Quantum bond vibrations in an acyclic C₁₄H₁₆²⁺ skeleton

In a Su–Schrieffer–Heeger model without Coulomb terms, 12 π electrons in all, each of spin ½, move on 14 carbon atoms, bonded along 1–2–3–4–5–6–7–8–9–10, 3–14, 7–12–13, 8–11. The one-electron matrix h has −t on each of the 13 bonds, and each t is the coordinate of its own untruncated oscillator, with the potential (t − 1)²/κ and the quantum ω. In units of an unstrained bond's hopping, κ = 0.8 and ω = 0.2. Enclose the ground energy E, counted from the free oscillators' zero-point energy.

Bounds are rounded outwards (lower ones down, upper ones up), and both terms of a bond's energy are rounded so as to lower it. The tables' gaps come from the printed numbers.

At t = 1, det(x + h) = x¹⁴ − 13x¹² + 63x¹⁰ − 143x⁸ + 159x⁶ − 83x⁴ + 18x² − 1. The occupied Hückel levels are −2.168, −1.939, −1.442, −1.180, −0.750, −0.650, which before rounding give −16.259. A Lewis structure that doubles 1–2, 3–14, 4–5, 6–7, 8–11, 9–10, at t = 1.8, gives E ≤ −6·2.8 = −16.8.

At any geometry the electrons' energy is at least −tr|X| − 2μ, with X = h − μ, and tr|X| ≤ tr(A + XA⁻¹X)/2 for every matrix A > 0. That is quadratic in the t's, so H lies above a set of softened harmonic oscillators. For μ = 0 and a diagonal A, each atom adds −A/2. A bond gains −ct², with c the mean of 1/A on its two atoms, and its ground energy is −c/(1 − κc) + (ω/2)(√(1 − κc) − 1).
A = 2.2, as in McClelland's bound, gives E ≥ −14·1.1 − 13(0.7143 + 0.0203) = −24.9498. Better, take A = 1.7 on the five atoms with one bond, 2.2 on the six atoms with two bonds and 2.6 on the three atoms with three bonds:
three bonds of type 1–2: c = 195/374, 1 − κc = 109/187, energy −0.8945 − 0.0237
two bonds of type 1–3: c = 215/442, 1 − κc = 135/221, energy −0.7963 − 0.0219
two bonds of type 2–2: c = 5/11, 1 − κc = 7/11, energy −0.7143 − 0.0203
five bonds of type 2–3: c = 60/143, 1 − κc = 95/143, energy −0.6316 − 0.0185
one bond of type 3–3: c = 5/13, 1 − κc = 9/13, energy −0.5556 − 0.0168
So E ≥ −(5·1.7 + 6·2.2 + 3·2.6)/2 − 3·0.9182 − 2·0.8182 − 2·0.7346 − 5·0.6501 − 1·0.5724 = −24.4331.

From above, relaxing the bonds to t = 1 + κp, with p the bond order, moves the levels to −3.12, −2.82, −2.21, −1.88, −1.34, −1.21, at an elastic cost of 4.484. From the unrounded levels, that determinant gives E ≤ −20.678, and mixing in states with one phonon and one electron–hole pair gives E ≤ −20.770 (20 ms). The unrounded levels' HOMO–LUMO gap goes from 0.364 to 0.793. The tables give upper minus lower bound relative to the upper bound's gain over Hückel, here 4.511. The choice A = |X|, with μ at the Fermi level, makes the inequality exact at one geometry. At the relaxed one its diagonal is 1.67, 2.06, 2.38, 1.85, 2.03, 1.94, 2.19, 2.34, 2.07, 1.66, 1.48, 2.09, 1.59, 1.44. The first two rows are worked above, and each later bound is a separate certificate with a full matrix A.
A | E ≥ | gap
a number | −24.9498 | 93%
by number of bonds | −24.4331 | 81%
|X| with every t ≈ 1.50 | no bound: the oscillators are unstable | undefined
|X| at the relaxed geometry | −21.266 | 11%
optimized (20 ms) | −21.201 | 9.6%

At the relaxed geometry the comparison potential touches the true one and is convex, so for classical nuclei that geometry is the global minimum (to 10⁻⁶ in energy). The optimized A leaves frequencies of 0.45, 0.47, 0.49, 0.53, 0.56, 0.57, 0.62, 0.68, 0.70, 0.75, 0.77, 0.80, 0.81 times ω. Against the determinant it loses 0.523, 8.0% of that in the potential's minimum and 92.0% in zero-point energy, while the phonon admixture gains 0.092. Uncertified:
bonds | Hückel p | relaxed t | mean t in the lower bound
1–2 | 0.90 | 1.75 | 1.72
2–3 | 0.41 | 1.26 | 1.28
3–4 | 0.56 | 1.46 | 1.42
3–14 | 0.66 | 1.57 | 1.56
4–5 | 0.57 | 1.41 | 1.45
5–6 | 0.70 | 1.60 | 1.55
6–7 | 0.48 | 1.35 | 1.38
7–8 | 0.48 | 1.38 | 1.36
7–12 | 0.52 | 1.40 | 1.38
8–9 | 0.42 | 1.26 | 1.29
8–11 | 0.72 | 1.62 | 1.59
9–10 | 0.90 | 1.75 | 1.71
12–13 | 0.81 | 1.67 | 1.66

one change | range of relaxed t | E ≥, relaxed A | E ≥, optimized A | E ≤ | gap
ω = 0.03 | as above | −20.767 | −20.765 | −20.694 | 1.6%
ω = 0.3 | as above | −21.559 | −21.434 | −20.809 | 14%
ω = 0.5 | as above | −22.145 | −21.868 | −20.877 | 21%
ω = 1 | as above | −23.611 | −22.838 | −21.010 | 38%
κ = 0.1 | 1.04 to 1.09 | −16.896 | −16.893 | −16.820 | 13%
κ = 0.2 | 1.08 to 1.18 | −17.527 | −17.519 | −17.382 | 12%
κ = 0.3 | 1.11 to 1.28 | −18.154 | −18.139 | −17.944 | 12%
κ = 1.2 | 1.35 to 2.15 | unstable | −23.639 | −23.050 | 8.7%
κ = 1.5 | 1.40 to 2.44 | unstable | −25.474 | −24.770 | 8.3%